Classical Heisenberg spins on the diamond chain, with J₁, J₁′, J₂, J₂′ and J₃

The infinite diamond chain has sites (0,1) of type A and (1,0), (1,2) of type B, repeated with period (2,0), with metric R² = 3x² + y². Each site has a classical unit vector S in three dimensions, and H = Σ J Sᵢ·Sⱼ, counting each pair once, with couplings labelled by symmetry class.

class | R² | example | pairs per site
1 | 4 | (0,1) to (1,0), A–B | 4/3
1′ | 4 | (1,0) to (1,2), B–B | 1/3
2 | 12 | (−1,0) to (1,0), B–B | 2/3
2′ | 12 | (0,1) to (2,1), A–A | 1/3
3 | 16 | (−1,0) to (1,2), B–B | 2/3

Bound the ground-state energy per site, E₀, for (J₁, J₁′, J₂, J₂′, J₃) = (−3, −1, 1, 1, −1), (−4, −3, 1, 1, 1), (3, 1, 2, 1, 1) and (12, −7, 6, 6, −6).

Decimal bounds are rounded outwards (lower ones down, upper ones up). Gaps come from the printed bounds.

The Luttinger–Tisza method relaxes |S| = 1 on every site to ⟨|S|²⟩ = 1 on average. The energy is then a quadratic form in Fourier modes, so E₀ ≥ min λ(k), where λ is the lowest eigenvalue of Λ = ½ Σ J e^(ik·r), summed over the separations r from one sublattice to another. Here k·r = ux, and the sublattices are those of (0,1), (1,0) and (1,2). The nonzero upper entries are
Λ₁₁ = J₂′ cos 2u
Λ₁₂ = Λ₁₃ = J₁ cos u
Λ₂₂ = Λ₃₃ = J₂ cos 2u
Λ₂₃ = (1/2)J₁′ + J₃ cos 2u

Symmetric points of the zone, with some exact eigenvalues, are:
k₁ = 0°: (2J₂ − J₁′ − 2J₃)/2, and two more
k₂ = 90°: (J₁′ − 2J₂ − 2J₃)/2, −J₂′, (2J₃ − J₁′ − 2J₂)/2

For (−3, −1, 1, 1, −1), in terms of each class's mean C = ⟨Sᵢ·Sⱼ⟩, the energy per site is E = −4C₁ − (1/3)C₁′ + (2/3)C₂ + (1/3)C₂′ − (2/3)C₃ ≥ −6. A squared sum of the spins a, b, c, … of a cluster is never negative, and averaging it over the cluster's symmetry images constrains these means. Brackets give the classes of its pairs. Elaborate squares can do better than simple ones, but are listed only where they match the best bound from λ.
On the triangle a (−1,0), b (1,0), c (0,1) [ac, bc in class 1; ab in 2], ⟨|2c − a − b|²⟩ = 6 − 8C₁ + 2C₂, so L₁ = 3 − 4C₁ + C₂ ≥ 0.
On the triangle a (1,0), b (0,1), c (2,1) [ab, ac in 1; bc in 2′], ⟨|b + c − 2a|²⟩ = 6 − 8C₁ + 2C₂′, so L₂ = 3 − 4C₁ + C₂′ ≥ 0. So E + 4 = (2/3)L₁ + (1/3)L₂ + (1/3)(1 − C₁′) + (2/3)(1 − C₃) ≥ 0.
In floating point, λ = −4.0584, −3/2 at the symmetric points. The least found is −4.0584, at k₁. That is weaker than the bound so far. The eigenvector at 0° would need |S|² = (1.24, 0.88, 0.88) on the sublattices.
Lyons and Kaplan fix ⟨|S|²⟩ on each type of site, so a shift of Λ’s diagonal that sums to zero costs unit spins nothing. Adding 1 on A and −1/2 on B lifts the least λ to −4, at k₁.
Collinear spins at azimuth k·r + φ on the site at r (one φ for each sublattice), with k = 0°, φ = (0°, 0°, 0°), all at polar angle 90° (as whenever none is given), have C = (1, 1, 1, 1, 1) and E = −4. So E₀ = −4. Relative to the size of the upper bound, the gaps were 50% (bonds) and 0 (squares).

For (−4, −3, 1, 1, 1), E = −(16/3)C₁ − C₁′ + (2/3)C₂ + (1/3)C₂′ + (2/3)C₃ ≥ −8.
On the rectangle a (−1,0), b (1,0), c (−1,2), d (1,2) [ac, bd in 1′; ab, cd in 2; ad, bc in 3], ⟨|b + c − a − d|²⟩ = 4 − 4C₁′ − 4C₂ + 4C₃, so L₃ = 1 − C₁′ − C₂ + C₃ ≥ 0.
On the sites of L₂, L₄ = ⟨|b + c − a|²⟩ = 3 − 4C₁ + 2C₂′ ≥ 0.
On (−1,0), (0,1), (1,2) [ab, bc in 1; ac in 3], L₅ = ⟨|a − b + c|²⟩ = 3 − 4C₁ + 2C₃ ≥ 0. So E + 5 = L₁ + (1/3)L₃ + (1/6)L₄ + (1/6)L₅ + (2/3)(1 − C₁′) ≥ 0.
Here λ = −4.9124, −7/2 at the symmetric points. The least found is −4.9308, at k = 23.7°. A grid of N steps along each reciprocal period misses at most B(2π/N)²/8, where B sums bounds on Λ's second derivatives in those phases. With B = 3, the grids N = 8, 64, 8192 (refined only where needed, in interval arithmetic) have the least λ = −4.9306, −4.9306, −4.93078, and so prove E₀ ≥ −5.17, −4.9343, −4.9308. The eigenvector there would need |S|² = (1.38, 0.81, 0.81) on the sublattices.
Adding 33/25 on A and −33/50 on B lifts the least λ to −24/5, at k = 36.9°. With B = 3, the grid N = 8192 has the least λ = −24/5, and so proves E₀ ≥ −4.8001.
Coplanar spins with k = 36.9°, φ = (0°, 0°, 0°) have C = (0.79968, 1, 0.27899, 0.27899, 0.27899) and E ≤ −4.7999. So −4.8001 ≤ E₀ ≤ −4.7999. The gaps were 67% (bonds), 4.2% (squares), 2.7% (Luttinger–Tisza) and 0.0042% (Lyons–Kaplan, all from the grid and rounding).

For (3, 1, 2, 1, 1), E = 4C₁ + (1/3)C₁′ + (4/3)C₂ + (1/3)C₂′ + (2/3)C₃ ≥ −20/3.
On the sites of L₅, L₆ = ⟨|a + b + c|²⟩ = 3 + 4C₁ + 2C₃ ≥ 0.
On a (−1,0), b (1,0), c (0,1), d (1,2) [ac, bc, cd in 1; bd in 1′; ab in 2; ad in 3], L₇ = ⟨|2a + b + c + d|²⟩ = 7 + 8C₁ + 2C₁′ + 4C₂ + 4C₃ ≥ 0.
On the sites of L₁, L₈ = ⟨|a + b + c|²⟩ = 3 + 4C₁ + 2C₂ ≥ 0.
On the rhombus a (1,0), b (0,1), c (2,1), d (1,2) [ab, ac, bd, cd in 1; ad in 1′; bc in 2′], ⟨|a + b + c + d|²⟩ = 4 + 8C₁ + 2C₁′ + 2C₂′, so L₉ = 2 + 4C₁ + C₁′ + C₂′ ≥ 0.
On the sites of L₂, L₁₀ = ⟨|a + b + c|²⟩ = 3 + 4C₁ + 2C₂′ ≥ 0. So E + 3 = (1/9)L₆ + (1/9)L₇ + (4/9)L₈ + (1/9)L₉ + (1/9)L₁₀ ≥ 0.
Here λ = −2.1730, −5/2 at the symmetric points. The least found is −2.8860, at k = 60.2°. With B = 15/4, the grids N = 8, 64, 8192 have the least λ = −2.8509, −2.88515, −2.8860, and so prove E₀ ≥ −3.15, −2.8897, −2.8861. The eigenvector there would need |S|² = (1.32, 0.84, 0.84) on the sublattices.
Adding 17/50 on A and −17/100 on B lifts the least λ to −2.8572, at k = 64.5°. With B = 15/4, the grid N = 8192 has the least λ = −2.85716, and so proves E₀ ≥ −2.8572.
Coplanar spins with k = 64.6°, φ = (0°, 180°, 180°) have C = (−0.42894, 1, −0.63203, −0.63203, −0.63203) and E ≤ −2.8571. So −2.8572 ≤ E₀ ≤ −2.8571. The gaps were 133% (bonds), 5.0% (squares), 1.0% (Luttinger–Tisza) and 0.0035% (Lyons–Kaplan, all from the grid and rounding).

For (12, −7, 6, 6, −6), E = 16C₁ − (7/3)C₁′ + 4C₂ + 2C₂′ − 4C₃ ≥ −85/3.
On the sites of L₃, ⟨|a + b − c − d|²⟩ = 4 − 4C₁′ + 4C₂ − 4C₃, so L₁₁ = 1 − C₁′ + C₂ − C₃ ≥ 0. So E + 49/3 = 2L₉ + 4L₁₁ + 8(1 + C₁) + (1/3)(1 − C₁′) ≥ 0.
Here λ = −16.3728, −17/2 at the symmetric points. The least found is −16.3728, at k₁. That is weaker than the bound so far. The eigenvector at 0° would need |S|² = (1.10, 0.95, 0.95) on the sublattices.
Adding 5/3 on A and −5/6 on B lifts the least λ to −49/3, at k₁.
Collinear spins with k = 0°, φ = (0°, 180°, 180°) have C = (−1, 1, 1, 1, 1) and E = −49/3. So E₀ = −49/3. The gaps were 73% (bonds) and 0 (squares).